The vertical singlet–triplet gap of nitrosyl chloride, by partitioning

Nitrosyl chloride, ClNO, lies in the yz plane, with z pointing from N to O and Cl on the +y side. It has Cl–N = 2.00 Å, N–O = 1.14 Å and ∠ClNO = 114°. Ĥ is the Coulomb Hamiltonian of 18 electrons (14 more are frozen) in 11 orbitals: 7a′² 8a′² 9a′² 10a′² 11a′² 2a″² 3a″² 12a′² 13a′² of Hartree–Fock (RHF) in cc-pVDZ, and the lowest 2 of the 3 virtual combinations closest to the STO-3G space. Its rounded integrals define a finite-basis problem, not the continuum one. Energies are in mEh, with totals counted from E(RHF) = −588.713 Eh. The Fock levels are 7a′ −1693 (59% on O), 8a′ −1099 (68% on Cl), 9a′ −972 (50% on O), 10a′ −774 (60% on O), 11a′ −766 (50% on N), 2a″ −729 (58% on O), 3a″ −451, 12a′ −451, 13a′ −426 (57% on Cl), 4a″ 85 (59% on N) and 14a′ 109 (53% on N). Percentages are uncertified weights of orbitals on atoms and, below, of vectors in excitations i → a of the RHF determinant (only the largest are listed). The active orbitals are then relaxed to minimize the mean energy of the two states below (CASSCF), and keep their names.

Bound G = E(triplet) − E(singlet) between the lowest states of each spin in these orbitals (labels in Cs), from growing sets of perturbatively selected configurations. Bounds are rounded outwards. Widths are taken from the printed bounds; other table entries, intermediate steps and diagnostics use unrounded values.

As an exception, the bounds on G come from the printed bounds on the two energies. The Ritz bound U is rounded up.

Each set starts from the heaviest configuration in its spin's lowest state, as found by an untimed diagonalization. The kept configurations give a Ritz bound U, with residual r. Replacing Ĥ's block among the others by anything smaller gives a lower bound, as a small Schur complement. Two choices are a flat floor q, and a scaled diagonal U + κ(D − U), with D each configuration's mean energy. The best q and κ are found from that whole block, and proved by Cholesky factorizations. For small r, the scaled bound is usually about U − e₂/κ, where e₂ = Σr²/(D − U) is the second-order correction.

The singlet (642 ¹A′ states) starts from RHF's occupations. Its largest second-order terms are 38.3 (2a″² → 4a″²), 33.8 (10a′ 2a″ → 4a″ 14a′) and 28.6 (13a′² → 14a′²). With a residual norm of 357.01 and q = 30, the flat bound is 18.72 − √(11.28² + 357.01²) ≈ −338.5.
kept | ms | U | ‖r‖ | q | flat bound | e₂ | κ | scaled bound | state that limits κ
1 | 180 | 7.5 | 357 | 30 | −338.5 | 148 | 0.05 | −326.5 | 59% 3a″ → 4a″
5 | 190 | −69.9 | 211 | 35 | −260.3 | 39.9 | 0.19 | −205.2 | 54% 3a″ → 4a″
17 | 160 | −86.8 | 163 | 142 | −270.0 | 20.0 | 0.37 | −212.4 | 22% 11a′ 12a′ → 4a″²
53 | 140 | −101.1 | 109 | 159 | −216.1 | 7.10 | 0.38 | −126.3 | 22% 11a′ 12a′ → 4a″²
132 | 150 | −107.1 | 55.4 | 306 | −140.4 | 1.55 | 0.38 | −113.3 | 22% 11a′ 12a′ → 4a″²
289 | 350 | −108.69 | 19.9 | 548 | −109.45 | 0.169 | 0.43 | −109.16 | 44% 12a′² 13a′ → 4a″² 14a′
With 132 kept, the scaled bound is 4.4 under the uncertified −108.874, and the flat one 32. Plain U − e₂ is no bound: with 17 kept it gives −106.8, above that −108.874.

The triplet (744 ³A″ states) starts from 13a′ → 4a″. Left outside is a state that is 67% 12a′ → 4a″, too low for a useful κ. With a residual norm of 322.75 and q = 26, the flat bound is 63.47 − √(37.47² + 322.75²) ≈ −261.5.
kept | ms | U | ‖r‖ | q | flat bound | e₂ | κ | scaled bound | state that limits κ
1 | 150 | 101.0 | 323 | 26 | −261.5 | – | – | – | 67% 12a′ → 4a″
7 | 250 | 44.6 | 290 | 79 | −260.7 | 89.5 | 0.13 | −225.1 | 78% 3a″ → 14a′
20 | 240 | −4.6 | 176 | 79 | −248.5 | 27.3 | 0.25 | −148.5 | 73% 3a″ → 14a′
60 | 230 | −21.3 | 119 | 79 | −249.1 | 9.43 | 0.29 | −133.3 | 71% 3a″ → 14a′
148 | 260 | −29.3 | 53.7 | 344 | −184.3 | 1.60 | 0.39 | −111.4 | 43% 3a″ 12a′ 13a′ → 4a″² 14a′
336 | 520 | −30.94 | 19.5 | 494 | −101.04 | 0.183 | 0.55 | −31.34 | 30% 9a′ 3a″ 12a′ → 4a″² 14a′
With 148 kept, the scaled bound is 80 under the uncertified −31.141, and the flat one 150. Plain U − e₂ is no bound: with 60 kept it gives −30.73, above that −31.141. Ignoring the signs outside the kept 148, as Gershgorin's discs do, would cut κ from 0.39 to −0.58.

Factorizations show that no other symmetry of either spin in this space falls below its bound. Row by row, with the better lower bound, G lies in [−269.0, 427.5], [−155.2, 249.8], [−61.7, 207.8], [−32.2, 105.0], [−4.3, 84.0] and [77.35, 78.22]. The last is [2.104, 2.129] eV, with a width of 1.1% of the uncertified |G| = 77.73 mEh. In this space the singlet is lower, as row 6 is the first to show.

Varying ∠ClNO, with new orbitals and about 45% kept:
∠ClNO | singlet | energy | triplet | energy | G
90° | ¹A′, 87% RHF's occupations | [−74.77, −74.19] | ³A″, 76% 13a′ → 4a″ | [−9.76, −9.19] | [64.43, 65.58]
114° | ¹A′, 87% RHF's occupations | [−109.16, −108.69] | ³A″, 80% 13a′ → 4a″ | [−31.34, −30.94] | [77.35, 78.22]
130° | ¹A′, 86% RHF's occupations | [−98.50, −98.04] | ³A″, 79% 13a′ → 4a″ | [−34.97, −34.56] | [63.07, 63.94]
150° | ¹A′, 83% RHF's occupations | [−64.77, −63.99] | ³A″, 77% 13a′ → 4a″ | [−31.13, −30.59] | [32.86, 34.18]
170° | ¹A′, 66% RHF's occupations | [−22.01, −21.29] | ³A′, 88% 13a′ → 14a′ | [−24.57, −24.26] | [−3.28, −2.25]

So G is higher at 114° than at any other value shown, and it has opposite signs at 150° and 170°.